Certifying the spin gap of p-phenylenediamine in the Hubbard model

The molecule is C₆H₈N₂, with the SMILES Nc1ccc(N)cc1. Its eight heavy atoms, numbered in that order, have one π orbital each, and the eight bonds are 1–2–3–4–5–6, 7–8, 2–8 and 5–7. The Hamiltonian is H = −t Σ hᵢⱼ + Σ εᵢnᵢ + U Σ nᵢ↑nᵢ↓, where hᵢⱼ = Σσ (c†ᵢσ cⱼσ + h.c.) hops along a bond. Here t = 1 and U = 1.5, so energies are in units of t. The site energy εᵢ is −2.25 on nitrogens 1 and 6, and 0 elsewhere.

For 10 π electrons in this finite lattice model, E(S) is the lowest energy with total spin S. Which spin lies lowest, and by how much?

Bounds are rounded outwards (lower ones down, upper ones up). Gaps and percentages come from the rounded numbers.

The Hückel levels are −2.827, −2.711, −1.622, −1, −0.621, 1, 1.199 and 2.081, so 10 free electrons close a shell below a gap of 1.621. Atom by atom, the frontier orbitals are (0.30, −0.48, −0.30, 0.30, 0.48, −0.30, 0.30, −0.30) at −0.621 and (0, 0, 0.50, −0.50, 0, 0, 0.50, −0.50) at 1.

S | multiplets | free electrons | E(S) ≤ (numerical eigenvector)
0 | 1,176 | −17.56 | −12.650
1 | 1,512 | −15.94 | −11.261
2 | 420 | −13.74 | −9.700
3 | 28 | −10.04 | −7.037

The trial states suggest Δ = E(1) − E(0) ≈ 1.389, but a positive lower bound on Δ needs a lower bound on E(1) above −12.650. We minimize ⟨H⟩ over moments for which ⟨A†B⟩ is a positive semidefinite matrix, and verify the dual solution in interval arithmetic. The sector enters as ⟨A†Z⟩ = 0 for Z = Σnᵢ − 10 and the total Sᶻ − S and S⁺, which annihilate a multiplet's top state. Moments are averaged over the four permutations of the atoms that preserve H. Rung 0 draws A and B from 1, cᵢσ, nᵢ, nᵢ↑nᵢ↓, cᵢ↑cᵢ↓ and the spins Sᵢ, and each later rung adds a family, all together with adjoints, spin-rotated images and i ↔ j.

rung | added | moments | seconds | E(0) ≥ | E(1) ≥ | Δ ≥ | Δ ≤
0 | – | 78 and 137 | 0.2 | −14.558 | −12.803 | −0.153 | 3.297
1 | nᵢ↓cᵢ↑ on the 8 atoms | 106 and 193 | 0.2 | −12.779 | −11.671 | 0.979 | 1.518
2 | Sᶻᵢcⱼ↑ + S⁻ᵢcⱼ↓ on the 8 bonds | 190 and 368 | 0.4 | −12.702 | −11.449 | 1.201 | 1.441
3 | Sᶻᵢcₖ↑ + S⁻ᵢcₖ↓ on the 10 pairs i, k two bonds apart | 348 and 725 | 1.8 | −12.684 | −11.411 | 1.239 | 1.423
4 | c†c and cc on all 28 pairs (the D, Q and G conditions) | 603 and 1388 | 12 | −12.663 | −11.292 | 1.358 | 1.402
5 | c†ⱼ↓cᵢ↑cᵢ↓ on the 8 bonds | 739 and 1679 | 14 | −12.661 | −11.285 | 1.365 | 1.400
6 | nᵢcⱼ↑ on the 8 bonds | 925 and 2053 | 23 | −12.658 | −11.281 | 1.369 | 1.397

Rung 1 is the first to prove Δ > 0, and the last bracket is 2.0% as wide as the expected gap. For the other spins, rung 0 without the condition on S⁺ gives E(S) ≥ −10.741 for all S ≥ 2. So the ground state is a singlet, and these bounds put every other spin at least 1.369 higher. Here the sectors are small enough for verified Cholesky factorizations of H − E. With the numerical eigenvectors they give −12.6510 ≤ E(0) ≤ −12.6509 and −11.2618 ≤ E(1) ≤ −11.2617, so 1.3891 ≤ Δ ≤ 1.3893. The differences of each rung's two lower bounds, 1.108, 1.253, 1.273, 1.371, 1.376 and 1.377 from rung 1 on, are only estimates. At rung 6, a rotation-invariant mixture with only ⟨S²⟩ ≥ 2 has 925 moments and gives E(1) ≥ −11.824, a loss of 0.543. Keeping Sᶻ = 1 but dropping the condition on S⁺ gives −11.281, with no loss at these digits.

Some uncertified moments at rung 6, beside the symmetry-averaged trial states', are:

moment | S = 0, optimum | S = 0, trial | S = 1, optimum | S = 1, trial
⟨Sᶻ₁⟩ | 0.000 | 0.000 | 0.058 | 0.056
⟨Sᶻ₂⟩ | 0.000 | 0.000 | 0.187 | 0.233
⟨Sᶻ₃⟩ | 0.000 | 0.000 | 0.127 | 0.106
⟨h₁₂⟩ | 0.644 | 0.643 | 0.749 | 0.684
⟨h₂₃⟩ | 1.222 | 1.223 | 0.855 | 0.780
⟨h₃₄⟩ | 1.306 | 1.309 | 1.194 | 1.335
electrons per orbital at −1.000 | 1.963 | 1.966 | 1.796 | 1.761
electrons per orbital at −0.621 | 1.969 | 1.972 | 1.183 | 1.214
electrons per orbital at 1.000 | 0.040 | 0.037 | 0.478 | 0.243
electrons per orbital at 1.199 | 0.035 | 0.033 | 0.556 | 0.791